The two lowest ³Pᵉ levels of Li⁺, with all forces screened at κ = 0.2

Two electrons move in continuous space around a fixed nucleus of charge 3. In atomic units,
H = p₁²/2 + p₂²/2 − 3exp(−0.2r₁)/r₁ − 3exp(−0.2r₂)/r₂ + exp(−0.2r₁₂)/r₁₂.
The ³Pᵉ sector has L = 1, even parity and antisymmetry in the positions of 1 and 2. It has no s orbitals, so its continuum starts at E∞, the screened 2p energy of Li²⁺. Enclose its lowest levels E₁ ≤ E₂, relative to the binding energies Bₖ = E∞ − Eₖ, taking the bound on E₃ from a homotopy.

Bounds and the final ranges are rounded outwards (lower ends down, upper ends up). Gaps, shortfalls and margins come from the printed numbers, unless stated otherwise.

The start. Dropping exp(−0.2r₁₂)/r₁₂ leaves H(0), two electrons in −3exp(−0.2r)/r. Counting nodes in interval arithmetic gives −0.6147351306 ≤ E∞ ≤ −0.6147351304. Every other orbital with l ≥ 1 lies above −0.099, and twice that exceeds E∞, so below E∞ one electron stays in 2p. Screening raises a level by between 0 and 0.6:
orbital | Coulomb | screened ≥ | Coulomb + 0.6
2p | −1.125000 | −0.614736 | −0.525000
3p | −0.500000 | −0.098760 | 0.100000
4p | −0.281250 | −0.000574 | 0.318750
There is no 5p level below −0.0005.
Adding E∞, the lowest ³Pᵉ levels of H(0) are at least −1.22948 (2p²), −0.71350 (2p3p), −0.61531 (2p4p) and −0.61524 (all the rest).

The homotopy. H(t) = H(0) + t exp(−0.2r₁₂)/r₁₂ increases with t, so E₃ ≥ −0.61531, which is H(0)'s bound, holds at t = 1 too, and starting from a higher level gains nothing.

Temple and Lehmann. Take the bound on E₃ as ρ = −0.61531. No level lies between E₂ and ρ, so (H − E₂)(H + 0.61531) ≥ 0. Any ψ with ⟨H⟩ < −0.61531 and variance σ² then gives E₂ ≥ ⟨H⟩ − σ²/(−0.61531 − ⟨H⟩). Temple's bound uses the second Rayleigh–Ritz function, and Lehmann's the function that maximizes the right-hand side, among
ψ = AP(Ω) exp(−1.5r₁ − 0.67r₂) + AP(Ω − 2) exp(−2.2r₁ − 2.2r₂) − (1 ↔ 2),
where wⱼ = xⱼ + iyⱼ, A = w₁z₂ − z₁w₂, and each P(n) is any polynomial of degree n in r₁, r₂, r₁₂ (absent for n < 0). The table gives the Ritz upper bound, that function's variance, the two lower bounds, and the gap from Lehmann to Ritz.
Ω | terms | Ritz | σ² | Temple | Lehmann | gap/B₂ | seconds
1 | 4 | −0.620 | 0.00599 | −1.9 | −0.98 | 23 | 0.03
2 | 11 | −0.6269 | 0.00258 | −0.85 | −0.76 | 8.4 | 0.07
3 | 23 | −0.6299 | 6.59e-4 | −0.676 | −0.642 | 0.76 | 0.1
4 | 42 | −0.6304 | 1.73e-4 | −0.642 | −0.6320 | 0.10 | 0.2
5 | 69 | −0.63062 | 5.61e-5 | −0.6343 | −0.63088 | 0.016 | 0.6
6 | 106 | −0.630659 | 1.54e-5 | −0.6317 | −0.630704 | 0.0028 | 1
7 | 154 | −0.630667 | 4.51e-6 | −0.63097 | −0.630678 | 6.9e-4 | 2
Interval arithmetic certifies −0.630678 ≤ E₂ ≤ −0.630667, and the upper bound gives the scale B₂ ≈ 0.01593.

A certificate of 9 terms:
ψ = (1 − 0.17r₂² − 0.0077r₁² − 0.0082r₂r₁₂ + 0.025r₂³ − 0.002r₂⁴ − 0.0015r₁²r₂²) A exp(−1.5r₁ − 0.67r₂) + (1.8 + 1.9r₂r₁₂) A exp(−2.2r₁ − 2.2r₂) − (1 ↔ 2)
has ⟨H⟩ ≈ −0.6302 and σ² ≈ 4.39e-4. Subtracting 4.39e-4/0.01489 gives E₂ ≥ −0.660, which is 1.8 B₂ short of the upper bound. Refitting without each term in turn, with unrounded coefficients, multiplies the shortfall by 8.0, 5.2, 1.1, 1.3, 2.1, 2.4, 2.3, 3.7, 4.7.

Where the slack in E₂ is. By quadrature, each range of the larger distance holds these shares of the Ritz function's probability and variance:
max(r₁, r₂) | probability at Ω = 6 | σ² at Ω = 2 | σ² at Ω = 6
below 0.7 | < 0.1% | 25.0% | 54.9%
0.7 to 2 | 3.6% | 39.8% | 21.1%
2 to 9 | 60.6% | 26.6% | 13.7%
9 to 20 | 35.2% | 8.6% | 7.9%
above 20 | 0.6% | < 0.1% | 2.4%

Level 1. The lower bound on E₂, rounded down, now serves as ρ = −0.631, with
ψ = AP(Ω) exp(−1.5r₁ − 1.5r₂) + AP(Ω − 2) exp(−3.3r₁ − 3.3r₂) − (1 ↔ 2).
Ω | terms | Ritz | σ² | Temple | Lehmann | gap/B₁ | seconds
0 | 1 | −0.89 | 0.0693 | −1.16 | −1.16 | 0.80 | 0.01
1 | 3 | −0.94327 | 0.0146 | −0.991 | −0.967 | 0.071 | 0.03
2 | 8 | −0.95057 | 0.00156 | −0.9555 | −0.9519 | 0.0040 | 0.09
3 | 16 | −0.951038 | 2.25e-4 | −0.95175 | −0.95122 | 5.4e-4 | 0.2
5 | 47 | −0.95109428 | 2.90e-6 | −0.9511034 | −0.9510967 | 7.2e-6 | 0.4
7 | 104 | −0.951094595 | 1.68e-8 | −0.951094648 | −0.951094614 | 5.6e-8 | 1
So −0.951094614 ≤ E₁ ≤ −0.951094595, and the upper bound gives the scale B₁ ≈ 0.3364.

A certificate of 8 terms:
ψ = (1 + 0.26r₂ + 0.24r₁₂ − 0.093r₁r₂ − 0.017r₁₂² + 0.064r₂³ + 0.022r₁r₂r₁₂ − 0.0049r₂⁴) A exp(−1.5r₁ − 1.5r₂) − (1 ↔ 2)
has ⟨H⟩ ≈ −0.950683 and σ² ≈ 3.44e-4. Subtracting 3.44e-4/0.319683 gives E₁ ≥ −0.95176, which is 0.0020 B₁ short of the upper bound. Refitted without each term in turn, the shortfall grows by factors of 56, 3.5, 21, 3.2, 2.1, 5.7, 3.5, 1.3.

Uncertified moments of three trial functions for E₁, where a cusp is the mean logarithmic slope of ψ/A at contact:
function | Ritz, Ω = 2 | Lehmann, Ω = 2 | Ritz, Ω = 7
⟨r₁⟩ = ⟨r₂⟩ | 1.992 | 1.949 | 2.008
⟨r₁₂⟩ | 2.965 | 2.895 | 2.993
⟨1/r₁₂⟩ | 0.3975 | 0.4059 | 0.3955
cusp in r₁ (Kato's value: −1.5) | −1.509 | −1.508 | −1.499
cusp in r₁₂ (Kato's value: 0.25) | 0.190 | 0.219 | 0.250

What the starting level buys:
start at t = 0 | steps in t | E₃ ≥ | margin over E₂'s upper bound, in B₂
E₃ ≥ −0.61531 | none | −0.61531 | 0.96
E₄ ≥ −0.61524 | 0.005 | −0.7129 | too low

What follows. One unit of energy is about 27.211 eV, and the approximate values come from the lower ends. The last 2 columns show how far each lower bound falls short of the best upper one, divided by that level's scale.
k | Bₖ | ≈ Bₖ in eV | H(0) | Lehmann
1 | 0.336359464 to 0.336359484 | 9.15 | 0.83 | 5.6e-8
2 | 0.015931 to 0.015943 | 0.433 | 5.2 | 6.9e-4
Any third ³Pᵉ level is bound by at most 0.00058.